Ground-state bootstrap of two planar rotors with ferromagnetic coupling

The angles φⱼ have period 2π, and nⱼ = −i ∂/∂φⱼ has no cut-off. H = 2n₁² + 2n₂² + V, with
  V = −cos φ₁ − cos φ₂ − 6 cos(φ₁ − φ₂).
Bound the ground energy E₀ on both sides.

Bounds, including derived ones, are rounded outwards (lower ones down, upper ones up). Gaps and growth factors come from the printed numbers.

The ground state is invariant under (φ₁, φ₂) → (−φ₁, −φ₂) and (φ₁, φ₂) → (φ₂, φ₁). For an angle θ, write i[H, θ] = 2κm with [θ, m] = i, and V′ = i[m, V]. The stationarity of m sin tθ is the recursion 2κt⟨m cos tθ m⟩ = ⟨V′ sin tθ⟩ − ½κt³⟨cos tθ⟩. For instance, at t = 1:
  θ = φ₁: κ = 2, m = n₁, V′ = sin φ₁ + 6 sin(φ₁ − φ₂)
    ⟨m cos θ m⟩ = 0.125 − 0.25⟨cos φ₁⟩ + 0.75⟨cos φ₂⟩ − 0.125⟨cos 2φ₁⟩ − 0.75⟨cos(2φ₁ − φ₂)⟩
  θ = φ₁ − φ₂: κ = 4, m = 0.5n₁ − 0.5n₂, V′ = 0.5 sin φ₁ − 0.5 sin φ₂ + 6 sin(φ₁ − φ₂)
    ⟨m cos θ m⟩ = (12 + ⟨cos φ₁⟩ + ⟨cos φ₂⟩ − 8⟨cos(φ₁ − φ₂)⟩ − ⟨cos(2φ₁ − φ₂)⟩ − ⟨cos(φ₁ − 2φ₂)⟩ − 12⟨cos(2φ₁ − 2φ₂)⟩)/32

For a real periodic F, H is the local energy ε = (H exp F)/exp F plus a positive form in the operators ∂ⱼ − ∂ⱼF. Take
  F = 0.4 cos φ₁ + 0.4 cos φ₂ + 0.6 cos(φ₁ − φ₂)
  ∂₁F = −0.4 sin φ₁ − 0.6 sin(φ₁ − φ₂)
  ∂₂F = −0.4 sin φ₂ + 0.6 sin(φ₁ − φ₂)
  ε = −1.04 − 0.68 cos φ₁ − 0.68 cos φ₂ + 0.16 cos 2φ₁ − 3.6 cos(φ₁ − φ₂) + 0.16 cos 2φ₂ + 0.48 cos(2φ₁ − φ₂) + 0.48 cos(φ₁ − 2φ₂) + 0.72 cos(2φ₁ − 2φ₂)
A sum of squares proves ε ≥ −4.31, so E₀ ≥ −4.31. With more harmonics,
  F = 0.46 cos φ₁ + 0.46 cos φ₂ + 0.87 cos(φ₁ − φ₂) − 0.05 cos(2φ₁ − φ₂) − 0.05 cos(φ₁ − 2φ₂) − 0.02 cos(2φ₁ − 2φ₂)
  ε = −1.9652 − 0.6314 cos φ₁ − 0.6314 cos φ₂ + 0.2576 cos 2φ₁ − 0.02 cos(φ₁ + φ₂) − 2.1968 cos(φ₁ − φ₂) + 0.2576 cos 2φ₂ + 0.3372 cos(2φ₁ − φ₂) + 0.3372 cos(φ₁ − 2φ₂) − 0.092 cos(3φ₁ − φ₂) + 1.1018 cos(2φ₁ − 2φ₂) − 0.092 cos(φ₁ − 3φ₂) − 0.2978 cos(3φ₁ − 2φ₂) − 0.2978 cos(2φ₁ − 3φ₂) + 0.0125 cos(4φ₁ − 2φ₂) − 0.1192 cos(3φ₁ − 3φ₂) + 0.0125 cos(2φ₁ − 4φ₂) + 0.012 cos(4φ₁ − 3φ₂) + 0.012 cos(3φ₁ − 4φ₂) + 0.0032 cos(4φ₁ − 4φ₂)
Now ε ≥ −4.02, so E₀ ≥ −4.02.

At level L, an operator O combines products of up to L of V's exponentials, and of up to L − 1 with one nⱼ. Every state has ⟨O†O⟩ ≥ 0, and the ground state is stationary and has ⟨O†[H, O]⟩ ≥ 0 too. The least and greatest ⟨H⟩ that they allow bound E₀, by exactly checked semidefinite duals. The gap is from the lower bound to the best trial energy, relative to the energy gained from V, −E₀ ≈ 3.77.

L | operators | lower, from ⟨O†O⟩ alone | lower | upper | gap | seconds
1 | 9 | −4.27 | −4.15 | none | 0.10 | 0.09
2 | 33 | −3.820 | −3.7772 | −2.85 | 0.0025 | 0.2
3 | 75 | −3.7775 | −3.767721 | −3.59 | 9.8×10⁻⁶ | 1

Trial states give E₀ ≤ −3.21 (a product state) and E₀ ≤ −3.767684 (all |nⱼ| ≤ 15). With constraints left out at level 2:

restriction | lower | distance from the best trial energy grows by
only multiples of one term's angle | −3.784 | ×1.7
⟨O†[H, O]⟩ ≥ 0 only at level 1, stationarity kept | −3.814 | ×4.9
no product of two exponentials | −3.827 | ×6.2
no new operator uses φ₁ or φ₂ | −3.89 | ×13
no new operator uses φ₁ − φ₂ | −3.848 | ×8.4

The constraints bound other means too. The last two columns are uncertified.

mean of | certified at level 2, with ⟨H⟩ ≤ the trial energy | an optimum of ⟨O†O⟩ ≥ 0 at level 1 | product state
cos(φ₁ − φ₂) | [0.712, 0.725] | 0.73 | 0.62
cos φ₁ | [0.655, 0.686] | 0.67 | 0.79
n₁² | [0.459, 0.487] | 0.36 | 0.53
n₁n₂ | [−0.288, −0.267] | −0.22 | 0 within 10⁻⁴

O = −sin φ₁ − sin φ₂ has zero mean, ⟨O[H, O]⟩ ≤ 2.45 and ⟨O²⟩ ≥ 1.186, so E₁ − E₀ ≤ 2.066 (diagonalization gives 1.711). Second-order perturbation theory gives −5.00, which is provably too low. The harmonic approximation min V + ½Σω, with min V ≈ −8 and ω ≈ 2, 7.21, gives −3.395, which is provably too high.